The ground-state spin of Mn₇ as a fan of 5 triangles

All 7 sites are Mn³⁺ (s = 2). H = Σ J Sᵢ·Sⱼ over 11 bonds (model values, cm⁻¹):
J = 20 on 1–2, 2–3, 3–4, 4–5, 5–6
J = 12 on 1–7, 2–7, 3–7, 4–7, 5–7, 6–7
Without diagonalizing, which total spin from 0 to 14 has the least energy E(S)? M is the total Sᶻ.

Bounds are rounded outwards (lower ones down, upper ones up) unless marked “about”. Differences and the percentage come from the printed bounds.

Lieb–Mattis fails on the loop 1–2–7–1, with its 3 antiferromagnetic bonds. A best collinear state turns 2, 4, 6 down and frustrates 1–7, 3–7, 5–7, for an energy −688 + 2×144 = −400 and |M| = 2.

S(A) sums the spins on the sites A, and a ⊗ b → c gives the sizes of two spins and of their sum. In a coupled state Sᵢ acts as gᵢS(A) (projection theorem), with g = 1 at first. Joining A to B adds the energy K times the product S(A)·S(B), where K = Σ J gᵢgⱼ over the bonds between them:
  Align S(1,3) to 4: g = 1/2.
  Align S(4,6) to 4: g = 1/2.
  S(1,3) with S₂, 4 ⊗ 2 → 2: product (6 − 20 − 6)/2 = −10, K = 2×20×(1/2) = 20, energy −200; g scales by (20 − 10)/6 = 5/3 and −2/3.
  S(1,2,3) with S₇, 2 ⊗ 2 → 2: product (6 − 6 − 6)/2 = −3, K = 2×12×(5/6) + 12×(−2/3) = 12, energy −36; g scales by 1/2 and 1/2.
  S(1,2,3,7) with S₅, 2 ⊗ 2 → 4: product (20 − 6 − 6)/2 = 4, K = 12×(1/2) = 6, energy 24; g scales by 1/2 and 1/2.
  S(1,2,3,5,7) with S(4,6), 4 ⊗ 4 → 0: product (0 − 20 − 20)/2 = −20, K = 20×(5/24)×(1/2) + 2×20×(1/2)×(1/2) + 2×12×(1/4)×(1/2) = 181/12, energy −905/3.
So min E ≤ −200 − 36 + 24 − 905/3 = −1541/3, with S = 0. A matrix-product state certifies E(0) ≤ −544.77. Any sector with a lower bound above that is out.

Split H − 87M into solvable pieces, whose minima add up to a lower bound. M′ is a piece's own M:
  5 S₁·S₂ − 15M′ is least at 2 ⊗ 2 → 2: 5×(−3) − 15×2 = −45; likewise S₅·S₆
  9 S₂·S₃ − 16M′ is least at 2 ⊗ 2 → 1: 9×(−5) − 16×1 = −61; likewise S₄·S₅
  12 S₃·S₄ − 24M′ is least at 2 ⊗ 2 → 1: 12×(−5) − 24×1 = −84
  7 S₂·S(1,3) − 28M′ is least at 2 ⊗ 4 → 3: 7×(−7) − 28×3 = −133; likewise S₅·S(4,6)
  4 S₇·S(1,6) − 16M′ is least at 2 ⊗ 4 → 3: 4×(−7) − 16×3 = −76
  4 S(1,2,7)² − 24M′ is least at spin 2: 4×6 − 24×2 = −24; likewise S(5,6,7)²
  2 S(2,3,7)² − 4M′ is least at spin 0: 2×0 − 4×0 = 0; likewise S(4,5,7)²
  4 S(3,4,7)² − 15M′ is least at spin 1: 4×2 − 15×1 = −7
Bonds in several pieces get their full J: 8 + 7 + 5 = 20 on 1–2; 8 + 4 = 12 on 1–7, 2–7, 3–7; 9 + 7 + 4 = 20 on 2–3; 12 + 8 = 20 on 3–4 (and bonds equivalent by symmetry). The pieces' fields total 28 + 24 + 16 + 15 = 83 on 1, 6; 28 + 24 + 16 + 15 + 4 = 87 on 2, 3, 4, 5; 2×24 + 16 + 15 + 2×4 = 87 on 7. The field missing on single spins costs at most 2×4×2 = 16. Subtract the squares' s(s+1) terms, 288. The sum is −2×45 − 2×61 − 84 − 2×133 − 76 − 2×24 − 7 − 16 − 288 = −997, so at M = S, E(S) ≥ −997 + 87S. That reaches −544.77 at S ≈ 5.20, and excludes S ≥ 6.

A moment bound minimizes ⟨H⟩ requiring only ⟨O†O⟩ ≥ 0 for spin polynomials O of a given degree (at degree 3, scalars and vectors on connected sites), and that S² acts as S(S+1) in the moments used. Optimality adds two facts about a sector's lowest state: ⟨[H, Sᵢ·Sⱼ×Sₖ]⟩ = 0, and ⟨[O, [H, O]]⟩ ≥ 0 for O = Σ c Sᵢ·Sⱼ. Certified bounds on E(S) (costs are for S = 0), with a dash where one wasn't run:
S | multiplets | degree 1 (12 moments, <0.1 s) ≥ | degree 2 (135, <0.1 s) ≥ | + optimality (135, <0.1 s) ≥ | + degree 3 (645, 4 s) ≥ | trial ≤
0 | 260 | −650.52 | −547.53 | −546.71 | −544.85 | −544.77
1 | 735 | −655.01 | −546.91 | −545.82 | −542.85 | −542.63
2 | 1085 | −643.10 | −531.51 | – | – | –
3 | 1260 | −617.95 | −501.03 | – | – | –
4 | 1260 | −579.70 | −457.21 | – | – | –
5 | 1120 | −528.58 | – | – | – | –
The spins not listed are already excluded.

Degree 1 removes S = 5; degree 2 removes S = 2, 3 and 4; optimality removes none; degree 3 removes S = 1. E(0) is enclosed to 0.08 cm⁻¹ (0.015% of 544.77). So the ground state has S = 0, and not the collinear 2. The lowest level of another spin lies between −542.85 + 544.77 = 1.92 and −542.63 + 544.85 = 2.22 cm⁻¹ higher. In H − hM, no higher spin crosses before h = 1.92 cm⁻¹, about 2.1 T at g = 2 (0.9337 cm⁻¹ per tesla).

Uncertified, symmetrized ⟨Sᵢ·Sⱼ⟩ at S = 0 in the last relaxation (trial state in brackets), for one bond of each symmetry class: −4.88 (−4.88) on 1–2, −2.95 (−2.95) on 1–7, −4.70 (−4.71) on 2–3, 0.95 (0.96) on 2–7, −4.48 (−4.47) on 3–4, −1.00 (−1.00) on 3–7.